Sharing the kinetic energy among the terms of the potential −1/r + 0.5r + r^(3/2) in four dimensions

In the continuum in four dimensions, H = −∇² + V(r) (ħ = 1, mass ½), with V(r) = −1/r + 0.5r + r^(3/2). Bound the lowest level E for ℓ = 0, ℓ = 2 and ℓ = 4 by splitting H into three one-term problems. Errors, in brackets, are relative to the kinetic energy.

Bounds are rounded outwards (lower ones down, upper ones up), and the scaled levels ε are rounded down. Errors come from the printed numbers.

Give each term a share x of T = −∇². The lowest level of a sum is at least the sum of the lowest levels, which by scaling are ε/x for −1/r, 0.5^(2/3) x^(1/3) ε for 0.5r and x^(3/7) ε for r^(3/2). Each ε is the level for coefficients of unit size. It depends on λ, where the centrifugal term is (λ² − ¼)/r². For −1/r, ε = −1/(1 + 2λ)². Validated node counts bound ε from below in the other cases. The best shares make ⟨T⟩ equal in the pieces' own ground states. Next, λ²/r² can have its own shares y, so that a piece's kinetic part is proportional to x(−d²/dr² − 1/(4r²)) + yλ²/r², and its own λ is λ√(y/x). The best y make the pieces agree on ⟨1/r²⟩ too. Moments are uncertified, as is a piece's slack, which is its energy in the true state minus its lowest level. Errors are measured from the middle of the true level's interval.

For ℓ = 0, λ = 1, and the true level has 3.364808 < E < 3.364809, ⟨T⟩ ≈ 2.00 and ⟨1/r²⟩ ≈ 1.09. With ε = −1/9, 2.87209 and 3.49335, equal shares give −0.333 + 1.255 + 2.182, or E ≥ 3.10 (13%), and ⟨T⟩ ≈ 1.00, 1.25 and 2.80. Shares 0.235, 0.165 and 0.6 give −0.4728 + 0.9924 + 2.8065, or E ≥ 3.326 (1.9%), with ⟨T⟩ ≈ 2.01, 2.00 and 2.00, and ⟨1/r²⟩ ≈ 1.34, 1.07 and 1.03. With both kinds of share:
term | x | y | own λ | ε | level | ⟨1/r²⟩ | share of slack
−1/r | 0.12 | 0.319 | 1.6304 | −0.055081 | −0.45901 | 1.10 | 83%
0.5r | 0.18 | 0.155 | 0.92796 | 2.79829 | 0.99532 | 1.10 | 1%
r^(3/2) | 0.7 | 0.526 | 0.86685 | 3.28728 | 2.82131 | 1.10 | 16%
This sums to E ≥ 3.3576 (0.36%), so y removes 81% of the error. The radial function exp(−½(r/b)²) has ⟨H⟩ ≈ 2/b² − 0.886227/b + 0.66467b + 1.60836b^(3/2). At b = 1 that is 2.0000 − 0.8862 + 0.6647 + 1.6084, so E ≤ 3.387 (1.1%). The radial function exp(−½(r/b)^1.7) has ⟨H⟩ ≈ 1.4194323/b² − 0.765375/b + 0.78639b + 2.083763b^(3/2). At b = 0.843 that is 1.997375 − 0.907918 + 0.662927 + 1.612834, so E ≤ 3.36522 (0.021%).

For ℓ = 2, λ = 3, and the true level has 7.04850367 < E < 7.04850368, ⟨T⟩ ≈ 3.23 and ⟨1/r²⟩ ≈ 0.276. With ε = −1/49, 4.65816 and 6.4089, equal shares give −0.061 + 2.035 + 4.002, or E ≥ 5.97 (33%), and ⟨T⟩ ≈ 0.184, 2.03 and 5.15. Shares 0.0795, 0.167 and 0.7535 give −0.2567 + 1.6160 + 5.6768, or E ≥ 7.036 (0.39%), with ⟨T⟩ ≈ 3.23, 3.23 and 3.23, and ⟨1/r²⟩ ≈ 0.308, 0.278 and 0.273. With both kinds of share:
term | x | y | own λ | ε | level | ⟨1/r²⟩
−1/r | 0.029 | 0.0925 | 5.3579 | −0.0072855 | −0.251224 | 0.276
0.5r | 0.16 | 0.169 | 3.0832 | 4.72465 | 1.615808 | 0.276
r^(3/2) | 0.811 | 0.7385 | 2.8628 | 6.21708 | 5.683232 | 0.276
This sums to E ≥ 7.04781 (0.021%), so y removes 94% of the error. The radial function r² exp(−½(r/b)^1.8) has ⟨H⟩ ≈ 3.017457084/b² − 0.485293576/b + 1.11398533b + 3.413802262b^(3/2). At b = 0.967 that is 3.22691967 − 0.50185478 + 1.07722381 + 3.24622093, so E ≤ 7.0485097 (0.00019%).

For ℓ = 4, λ = 5, and the true level has 10.185283 < E < 10.185284, ⟨T⟩ ≈ 4.44 and ⟨1/r²⟩ ≈ 0.150. With ε = −1/121, 6.14867 and 9.1124, equal shares give −0.025 + 2.686 + 5.691, or E ≥ 8.35 (41%), and ⟨T⟩ ≈ 0.0744, 2.69 and 7.32. Shares 0.0432, 0.157 and 0.7998 give −0.19131 + 2.08959 + 8.28044, or E ≥ 10.1787 (0.15%), with ⟨T⟩ ≈ 4.43, 4.44 and 4.44, and ⟨1/r²⟩ ≈ 0.161, 0.151 and 0.149. With both kinds of share:
term | x | y | own λ | ε | level | ⟨1/r²⟩
−1/r | 0.014 | 0.0477 | 9.2292 | −0.0026411 | −0.188650 | 0.150
0.5r | 0.15 | 0.159 | 5.1478 | 6.25145 | 2.092463 | 0.150
r^(3/2) | 0.836 | 0.7933 | 4.8706 | 8.94198 | 8.281205 | 0.150
This sums to E ≥ 10.18501 (0.0062%), so y removes 96% of the error. The radial function r⁴ exp(−½(r/b)^1.8) has ⟨H⟩ ≈ 4.342051/b² − 0.373254/b + 1.408265b + 4.80999b^(3/2). At b = 0.989 that is 4.439176 − 0.377405 + 1.392774 + 4.730844, so E ≤ 10.18539 (0.0024%).